Moments of a positive wave function for a sextic potential in three dimensions

(a) A particle in three dimensions has H = −∇² + V with V = r⁶/4 − r⁴/2 − 2r² (ħ²/2m = 1). E₀ is its lowest energy. Enclose E₀ by the method of Handy and Bessis, with no trial state.
(b) E₀ is its lowest energy with angular momentum ℓ = 1. The rest is as in (a).
(c) E₀ is its lowest energy with angular momentum ℓ = 2. The rest is as in (a).

Bounds are rounded outwards (lower ones down, upper ones up). Gaps and percentages come from the rounded numbers as printed.

(a) The ground state has no node, so work among radial states. Here ∇²ψ = ψ″ + 2ψ′/r, with weight r².

The lowest eigenfunction ψ is positive, so μₙ = (r²ⁿ e^(r²/4 − r⁴/8), ψ) are moments of a positive measure; set μ₀ = 1. Moving H onto the test function gives Eμₙ = (H(r²ⁿ e^(r²/4 − r⁴/8)), ψ), which fixes each next moment.

Eμ₀ = μ₁/4 − 3μ₀/2 gives μ₁ = 4E + 6. Now μ₁ ≥ 0, that is E ≥ −1.5.

Eμ₁ = −6μ₀ − 7μ₁/2 + 9μ₂/4 gives μ₂ = (16E² + 80E + 108)/9. By Cauchy–Schwarz, μ₀μ₂ − μ₁² ≥ 0, that is −16E² − 44E − 27 ≥ 0. Its real zeros are near −1.83 and −0.92431. It is negative for E ≥ −0.924, so E₀ < −0.924.

Eμ₂ = −20μ₁ − 11μ₂/2 + 17μ₃/4 gives μ₃ = (64E³ + 672E² + 5072E + 6696)/153. By Cauchy–Schwarz, μ₁μ₃ − μ₂² ≥ 0, that is −64E⁴ − 496E³ + 1604E² + 6912E + 5103 ≥ 0. Its real zeros are near −9.30, −1.76, −1.10372 and 4.41. It is negative on [−1.5, −1.104], so E₀ > −1.104.

So −1.104 ≤ E₀ ≤ −0.924, a gap of 5.6% of the zero-point energy (3.20). Numerically (uncertified) E₀ ≈ −1.0207. On the same scale the lower bounds −1.500 and −1.104 miss it by 15% and 2.6%, and the upper by 3.0%.

(b) Writing ψ = rYf(r), with Y a spherical harmonic, makes f a radial function in 5 dimensions, with ∇²f = f″ + 4f′/r and weight r⁴.

The lowest eigenfunction f is positive, so μₙ = (r²ⁿ e^(r²/4 − r⁴/8), f) are moments of a positive measure; set μ₀ = 1. Moving H onto the test function gives Eμₙ = (H(r²ⁿ e^(r²/4 − r⁴/8)), f), which fixes each next moment.

Eμ₀ = 5μ₁/4 − 5μ₀/2 gives μ₁ = (4E + 10)/5. Now μ₁ ≥ 0, that is E ≥ −2.5.

Eμ₁ = −10μ₀ − 9μ₁/2 + 13μ₂/4 gives μ₂ = (16E² + 112E + 380)/65. By Cauchy–Schwarz, μ₀μ₂ − μ₁² ≥ 0, that is −16E² − 60E + 75 ≥ 0. Its real zeros are near −4.74 and 0.9891. It is negative for E ≥ 0.99, so E₀ < 0.99.

Eμ₂ = −28μ₁ − 13μ₂/2 + 21μ₃/4 gives μ₃ = (64E³ + 864E² + 10256E + 24440)/1365. By Cauchy–Schwarz, μ₁μ₃ − μ₂² ≥ 0, that is −64E⁴ − 688E³ + 3964E² + 25520E + 4525 ≥ 0. Its real zeros are near −13.2, −4.27, −0.1827 and 6.88. It is negative on [−2.5, −0.19], so E₀ > −0.19.

So −0.19 ≤ E₀ ≤ 0.99, a gap of 25% of the height above the bottom of the well (4.68). Numerically (uncertified) E₀ ≈ 0.459. On the same scale the lower bounds −2.50 and −0.19 miss it by 63% and 14%, and the upper by 11%.

(c) Writing ψ = r²Yf(r), with Y a spherical harmonic, makes f a radial function in 7 dimensions, with ∇²f = f″ + 6f′/r and weight r⁶.

Eμ₀ = 9μ₁/4 − 7μ₀/2 gives μ₁ = (4E + 14)/9. Now μ₁ ≥ 0, that is E ≥ −3.5.

Eμ₁ = −14μ₀ − 11μ₁/2 + 17μ₂/4 gives μ₂ = (16E² + 144E + 812)/153. By Cauchy–Schwarz, μ₀μ₂ − μ₁² ≥ 0, that is −16E² − 76E + 497 ≥ 0. Its real zeros are near −8.43 and 3.683. It is negative for E ≥ 3.7, so E₀ < 3.7.

Eμ₂ = −36μ₁ − 15μ₂/2 + 25μ₃/4 gives μ₃ = (64E³ + 1056E² + 17360E + 58632)/3825. By Cauchy–Schwarz, μ₁μ₃ − μ₂² ≥ 0, that is −64E⁴ − 880E³ + 8244E² + 71008E − 79037 ≥ 0. Its real zeros are near −17.2, −7.27, 1.009 and 9.76. It is negative on [−3.5, 1], so E₀ > 1.

So 1.00 ≤ E₀ ≤ 3.70, a gap of 39% of the height above the bottom of the well (6.87). Numerically (uncertified) E₀ ≈ 2.644. On the same scale the lower bounds −3.50 and 1.00 miss it by 89% and 24%, and the upper by 15%.